Local energies of the spin-(½, 1, ½) Ising–Heisenberg trimerized chain with a field along z

Each cell n ∈ ℤ has spins aₙ, bₙ and cₙ of lengths ½, 1 and ½ (ħ = 1), and

H = Σₙ [aₙ·bₙ + bₙ·cₙ + 0.5 cᶻₙaᶻₙ₊₁ − 0.5 (aᶻₙ + bᶻₙ + cᶻₙ)].

Bound the ground-state energy per cell, e, by Barta's inequality with Jastrow functions.

Bounds are rounded outwards (lower ones down, upper ones and ⟨H⟩ up), but a fraction's decimal after ≈ is rounded to the nearest. Gaps come from the printed bounds.

Turning every bₙ by π about z leaves no positive off-diagonal element. The ground state is then nonnegative, so for any ψ > 0, e is an average of the local energy Hψ/ψ per cell over configurations, and at least its minimum. For spins of length s and z component m, put ψ = φ Π √binomial(2s, s + m). A step from m to m ± 1 then contributes s ∓ m in place of a square root. A pattern lists the sites in the order a₁, b₁, c₁, a₂, … and repeats. In patterns, +, 0 and − are m = 1, 0 and −1.

For φ = 1 the local energy is 0.125 on ↑+↑, −1.625 on ↑+↓, −1.375 on ↑0↑, −1.125 on ↑0↓, −2.875 on ↑−↑ and −3.125 on ↑−↑↓+↓, and a search of all patterns finds nothing lower than −3.125.

For φ = Πₙ u^(bᶻₙ) v^((bᶻₙ)²), lowering aᶻₙ and raising bᶻₙ multiplies φ by u v^(2bᶻₙ + 1); lowering bᶻₙ and raising cᶻₙ, by u⁻¹ v^(−2bᶻₙ + 1) (with the values before the move).

pattern | local energy | at u = 3/4, v = 2
↑+↑ | 0.125 | 0.1250
↑+↓ | −0.625 − u⁻¹v⁻¹ | −1.2917
↑0↑ | −0.375 − uv | −1.8750
↑0↓ | −0.125 − 0.5(u⁻¹v + uv) | −2.2083
↓+↓ | −0.875 − 2u⁻¹v⁻¹ | −2.2083
↑0↑↓+↓ | −0.875 − u⁻¹v⁻¹ − 0.5uv | −2.2917
↑−↑↓+↓ | −1.125 − u⁻¹v⁻¹ − uv⁻¹ | −2.1667

Each piece of the local energy depends on at most two consecutive spins, so a configuration is a path through overlapping words, and the lowest is a cycle. The table shows a few, including the lowest from a search of them all, the pattern ↑0↑↓+↓, so e ≥ −55/24 ≈ −2.2917.

For φ = Πₙ u^(2 (aᶻₙbᶻₙ + bᶻₙcᶻₙ)) v^((bᶻₙ)²) w^(2 cᶻₙaᶻₙ₊₁), lowering aᶻₙ and raising bᶻₙ multiplies φ by u^(−2bᶻₙ + 2cᶻₙ − 1) v^(2bᶻₙ + 1) w^(−2cᶻₙ₋₁); lowering bᶻₙ and raising cᶻₙ, by u^(−2aᶻₙ + 2bᶻₙ − 1) v^(−2bᶻₙ + 1) w^(2aᶻₙ₊₁).

pattern | local energy | at u = 4/5, v = 16/13, w = 8/9
↑+↑ | 0.125 | 0.1250
↑+↓ | −0.625 − v⁻¹w | −1.3472
↑0↑ | −0.375 − vw⁻¹ | −1.7596
↑0↓ | −0.125 − u⁻²vw | −1.8344
↑−↑ | −0.875 − 2u²v⁻¹w⁻¹ | −2.0450
↑0↓↓0↑ | 0.125 − u⁻²vw⁻¹ | −2.0385
↑−↑↓+↓ | −1.125 − 2u²v⁻¹w | −2.0494

With words of four spins, the search finds no cycle below the pattern ↑−↑↓+↓, so e ≥ −3689/1800 ≈ −2.0494.

A matrix-product state of bond dimension 8 gives e ≤ −2.00621. Each row below optimizes one factor for every product of z components of its type, but for the conserved total, whose factor affects only ⟨H⟩ and is tuned for that. Distances count places in the order above. The factors printed above were simplified, so a row of the same type can do better. A gap is the distance to −2.00621 as a fraction of |e| ≈ 2.00621.

products | factors | e ≥ | gap | some lowest patterns | ⟨H⟩ in ψ | time without ⟨H⟩
one site | 3 | −2.290 | 14% | ↑0↑↓+↓, ↑−↑↓+↓ | −0.981 | 0.01 s
pairs, distance ≤ 1 | 6 | −2.047 | 2.0% | ↑−↑, ↓+↓, ↑0↓↓0↑ | −1.459 | 0.03 s
pairs, distance ≤ 2 | 9 | −2.0140 | 0.39% | ↑−↑, ↓+↓, ↑−↑↓+↓ | −1.401 | 0.02 s
pairs, distance ≤ 3 | 12 | −2.0089 | 0.13% | ↑−↑, ↓+↓, ↑−↑↓+↓ | −1.400 | 0.06 s
pairs, distance ≤ 4 | 15 | −2.0084 | 0.11% | ↑0↓, ↑−↑, ↓+↓ | −1.400 | 0.2 s
pairs, distance ≤ 5 | 18 | −2.0076 | 0.069% | ↑−↑, ↓+↓, ↑−↑↓+↓ | not computed | 0.8 s
degree ≤ 4, distance ≤ 1 | 8 | −2.047 | 2.0% | ↑−↑, ↓+↓, ↑0↓↓0↑ | −1.459 | 0.01 s
degree ≤ 4, distance ≤ 2 | 19 | −2.0140 | 0.39% | ↑−↑, ↓+↓, ↑−↑↓+↓ | −1.358 | 0.04 s

So local energies and that state give −2.0076 ≤ e ≤ −2.00621. The lower bound comes from the optimized factors of the row “pairs, distance ≤ 5”, by a separate certificate that is not printed. For comparison, locally translation-invariant density matrices on eight spins give e ≥ −2.00632 (2 s), a gap of 0.00011, which is 13 times narrower than the 0.00139 of local energies. Altogether, with those density matrices, −2.00632 ≤ e ≤ −2.00621.